Stacking of close-packed layers, with V₂, V₃ and V₄

An infinite stack of close-packed layers has each layer in position A, B or C, unlike the one below. Let δₖ be 1 if layers i − k and i have the same position, and 0 otherwise. The energy is the sum over i of w = V₂δ₂ + V₃δ₃ + V₄δ₄. Bound the least energy per layer, E₀, over all sequences, for (V₂, V₃, V₄) = (3, 1, 2), (8, 6, 1) and (9, 6, 8).

Call a layer h if its two neighbours have the same position, and c otherwise. Then δ₂ = 1 after h, δ₃ = 1 after cc and δ₄ = 1 after chc, hch or hhh. A sequence is a walk v → v′ on 4 states, the last two symbols, and w(x) is the cost of appending x. For any function u, u(v′) − u(v) telescopes, so E₀ ≥ min [w + u(v′) − u(v)] over all steps. Any cycle's mean cost is an upper bound, and the best u reaches the minimum mean cycle.

For (3, 1, 2), no step is cheaper than appending c to hh, so E₀ ≥ 0. Let fₖ(v) = min [w + fₖ₋₁(v′)], with f₀ = 0, be the least cost of k steps from v.

v | w(c) | w(h) | f₁ | f₂ | f₃ | f₄
cc | 1 | 3 | 1 | 2 | 3 | 4
ch | 2 | 3 | 2 | 3 | 4 | 5
hc | 1 | 5 | 1 | 2 | 3 | 4
hh | 0 | 5 | 0 | 1 | 2 | 3

Cutting the walk into free pieces of k steps gives E₀ ≥ min fₖ/k = 0, 1/2, 2/3, 3/4. Karp's algorithm finds the cycle (c) = 3C, which gives E₀ ≤ 1, leaving gaps of 25%, 13%, 8.3%, 6.3%. Gaps are relative to the full range of the energy per layer, from the minimum to the maximum mean cycle, 4. Take u = min [fₖ − k] over k = 0 to 4. Then no excess Δ = w + u(v′) − u(v) − 1 is negative:

v | u | Δ(c) | Δ(h)
cc | 0 | 0 | 2
ch | 0 | 1 | 1
hc | 0 | 0 | 4
hh | −1 | 0 | 4

Δ vanishes along cc → cc, which repeats (c), the polytype 3C with layers ABC, so E₀ = V₃ = 1. No other cycle ties. A cheapest fault, …(c) hcc (c)…, pays 2 on cc → ch and 1 on ch → hc, or 3 in all. Now vary V₃ alone. As E₀ is concave, certificates at the crossings and limits (not shown) prove the whole table.

a ground state | E₀ | range
(c) = 3C | V₃ | V₃ ≤ 2
(cchh) = 12R | (6 + V₃)/4 | 2 ≤ V₃ ≤ 14/3
(chh) = 9R | 8/3 | V₃ ≥ 14/3

For (8, 6, 1), no step is cheaper than appending c to hh, so E₀ ≥ 0.

v | w(c) | w(h) | f₁ | f₂ | f₃ | f₄
cc | 6 | 8 | 6 | 9 | 15 | 19
ch | 1 | 8 | 1 | 7 | 11 | 16
hc | 6 | 9 | 6 | 10 | 15 | 20
hh | 0 | 9 | 0 | 6 | 10 | 15

So E₀ ≥ min fₖ/k = 0, 3, 10/3, 15/4. Karp's algorithm finds the cycle (ch) = 4H, which gives E₀ ≤ 5, leaving gaps of 125%, 50%, 42%, 31%. Gaps are relative to the full range, 4. Take u = min [fₖ − 5k] over k = 0 to 4. Then no excess Δ = w + u(v′) − u(v) − 5 is negative:

v | u | Δ(c) | Δ(h)
cc | −1 | 1 | 0
ch | −4 | 0 | 2
hc | 0 | 0 | 0
hh | −5 | 0 | 4

Δ vanishes along ch → hc → ch, which repeats (ch), the polytype 4H with layers ABCB, so E₀ = (V₂ + 2V₄)/2 = 5. Other cycles, such as (cch) = 6H, have no excess either. In all, 4 steps on 3 states lie on such cycles. The largest eigenvalue of their adjacency matrix is the root 1.3247 of x³ − x − 1, whose logarithm, 0.281, is the residual entropy per layer. Now vary V₄ alone.

a ground state | E₀ | range
(ch) = 4H | 4 + V₄ | V₄ ≤ 1
(cch) = 6H | (14 + V₄)/3 | 1 ≤ V₄ ≤ 5/2
(cchh) = 12R | 11/2 | V₄ ≥ 5/2

For (9, 6, 8), no step is cheaper than appending c to hh, so E₀ ≥ 0.

v | w(c) | w(h) | f₁ | f₂ | f₃ | f₄
cc | 6 | 9 | 6 | 12 | 18 | 24
ch | 8 | 9 | 8 | 9 | 15 | 21
hc | 6 | 17 | 6 | 12 | 18 | 24
hh | 0 | 17 | 0 | 6 | 12 | 18

So E₀ ≥ min fₖ/k = 0, 3, 4, 9/2. Karp's algorithm finds the cycle (c) = 3C, which gives E₀ ≤ 6, leaving gaps of 55%, 27%, 18%, 14%. Gaps are relative to the full range, 11. Take u = min [fₖ − 6k] over k = 0 to 4. Then no excess Δ = w + u(v′) − u(v) − 6 is negative:

v | u | Δ(c) | Δ(h)
cc | 0 | 0 | 0
ch | −3 | 5 | 0
hc | 0 | 0 | 8
hh | −6 | 0 | 11

Δ vanishes along cc → cc, which repeats (c), the polytype 3C with layers ABC, so E₀ = V₃ = 6. Other cycles, such as (cchh) = 12R, have no excess either. In all, 5 steps on 4 states lie on such cycles. The largest eigenvalue of their adjacency matrix is the root 1.3803 of x⁴ − x³ − 1, whose logarithm, 0.322, is the residual entropy per layer. Now vary V₃ alone.

a ground state | E₀ | range
(c) = 3C | V₃ | V₃ ≤ 6
(cchh) = 12R | (18 + V₃)/4 | 6 ≤ V₃ ≤ 50/3
(chh) = 9R | 26/3 | V₃ ≥ 50/3